Ground-state energy in 7 dimensions of jellium with the Coulomb repulsion 1/r

Identical classical particles lie in 7 dimensions at mean density 1, with the pair energy v(r) = 1/r. A uniform neutralizing background removes the k = 0 Fourier component. Bound e₀, the infimum of the energy per particle e over all periodic configurations, with any cell and any number of particles in it.

Bounds are rounded outwards (lower ones down, upper ones up). Gaps come from the printed bounds.

The potential is a mixture of Gaussians, v = ∫ exp(−τr²) dμ with dμ = τ^(−1/2) dτ/√π. Each is positive and has a positive transform, so it contributes at least the larger of 0 and [(π/τ)^(7/2) − 1]/2, before the background is subtracted. So split v at τ = π into the narrow part s = erfc(√π r)/r and the wide part w, with ŵ(k) = ∫₀^π (π/τ)^(7/2) exp(−π²k²/τ) dμ. Poisson summation gives
e = b + ½ Σ n s(r) + ½ Σ m ŵ(k),
where n is the mean number of partners at distance r, m ≥ 0 is the Bragg intensity at |k| > 0 (1 for each reciprocal vector of a lattice), and transforms use exp(−2πik·x). Both sums are nonnegative, as in Onsager's argument, so e₀ ≥ b = [−ŝ(0) − w(0)]/2 = (−1/3 − 2)/2 = −7/6.

The lowest six of 8 crystals, with both sums taken over all shells and their tails bounded:
crystal | first two r (n) | ½ Σ n s | first two k (m) | ½ Σ m ŵ | e, at most
D₇⁺ | 1.323 (64), 1.414 (84) | 0.033974 | 1.323 (64), 1.414 (84) | 0.051445 | −1.08124
E₇* | 1.287 (56), 1.486 (126) | 0.035765 | 1.346 (126), 1.903 (756) | 0.053283 | −1.07761
E₇ | 1.346 (126), 1.903 (756) | 0.03509 | 1.287 (56), 1.486 (126) | 0.05507 | −1.07650
D₇* | 1.104 (14), 1.461 (128) | 0.049397 | 1.281 (84), 1.811 (574) | 0.069988 | −1.04728
D₇ | 1.281 (84), 1.811 (574) | 0.04431 | 1.104 (14), 1.461 (128) | 0.08512 | −1.03723
A₇* | 1.085 (16), 1.421 (56) | 0.059353 | 1.219 (56), 1.724 (420) | 0.088075 | −1.01923

The sums can't both be small. For any radial Schwartz function g, Σ n g(r) − Σ m ĝ(k) = ĝ(0) − g(0), so g ≤ s and ĝ ≥ −ŵ give Cohn and Kumar's bound e₀ ≥ b + [ĝ(0) − g(0)]/2. One shell, the same in r and k, satisfies this identity for every cubic in x = πr² times e⁻ˣ if 8x² − 66x + 99 = 0 and n = m = eˣ/((4/7)x − 1). The larger root is x = 6.279, so r = 1.4138 and n = 206.1. A cubic can thus gain at most (206.1/2)(0.0002790 + 0.0004088), which rounds up to 0.0709. With x = πr² and y = πk², the transform takes x, x², x³ times e⁻ˣ to 3.5 − y, 15.75 − 9y + y², 86.625 − 74.25y + 16.5y² − y³ times e⁻ʸ. So
g = (−0.121 + 0.000616x + 0.0236x² − 0.00269x³) e⁻ˣ has
ĝ = (0.01983475 − 0.0132835y − 0.020785y² + 0.00269y³) e⁻ʸ.
Interval arithmetic proves both inequalities for this pair, which gains 0.070417375: e₀ ≥ −1.097.

Optimized polynomials, verified in the same way. Gaps are relative to the correlation energy, 1.081, by which the upper bound undercuts the 0 of uncorrelated particles. The shells (uncertified) are the first with a weight over 0.001 in the relaxed optimum, the cheapest n, m ≥ 0 that obey Poisson's formula to that degree. No configuration need have them.
degree | r (n) | k (m) | lower bound | gap | seconds
3 | 1.414 (206) | 1.414 (206) | −1.0958 | 1.3% | 0.1
7 | 1.374 (154), 2.037 (1574) | 1.374 (154), 2.037 (1574) | −1.08617 | 0.46% | 0.1
11 | 1.368 (147), 1.988 (1161) | 1.368 (147), 1.988 (1161) | −1.08469 | 0.32% | 0.2
19 | 1.366 (145), 1.972 (1041) | 1.366 (145), 1.972 (1041) | −1.08429 | 0.28% | 0.3
31 | 1.366 (145), 1.971 (1031) | 1.366 (145), 1.971 (1031) | −1.08426 | 0.28% | 0.5
So −1.08426 ≤ e₀ ≤ −1.08124.

On the D₇⁺ crystal, the slack n (s − g)/2 or m (ŵ + ĝ)/2 of the last g is shared as 23.6% at r = 1.323, 19.1% at r = 1.414, 1.5% at r = 1.936, 29.3% at k = 1.323, 22.8% at k = 1.414, 1.5% at k = 1.936 and 2.2% farther out.

With the g of degree 31, Σ n (s − g) is at most twice the gap of 0.00302 in any configuration at least as good as the best crystal here. For r ≤ 1.1, s − g ≥ 0.0032, so a particle averages at most 1.9 partners there, where an ideal gas has 9.2.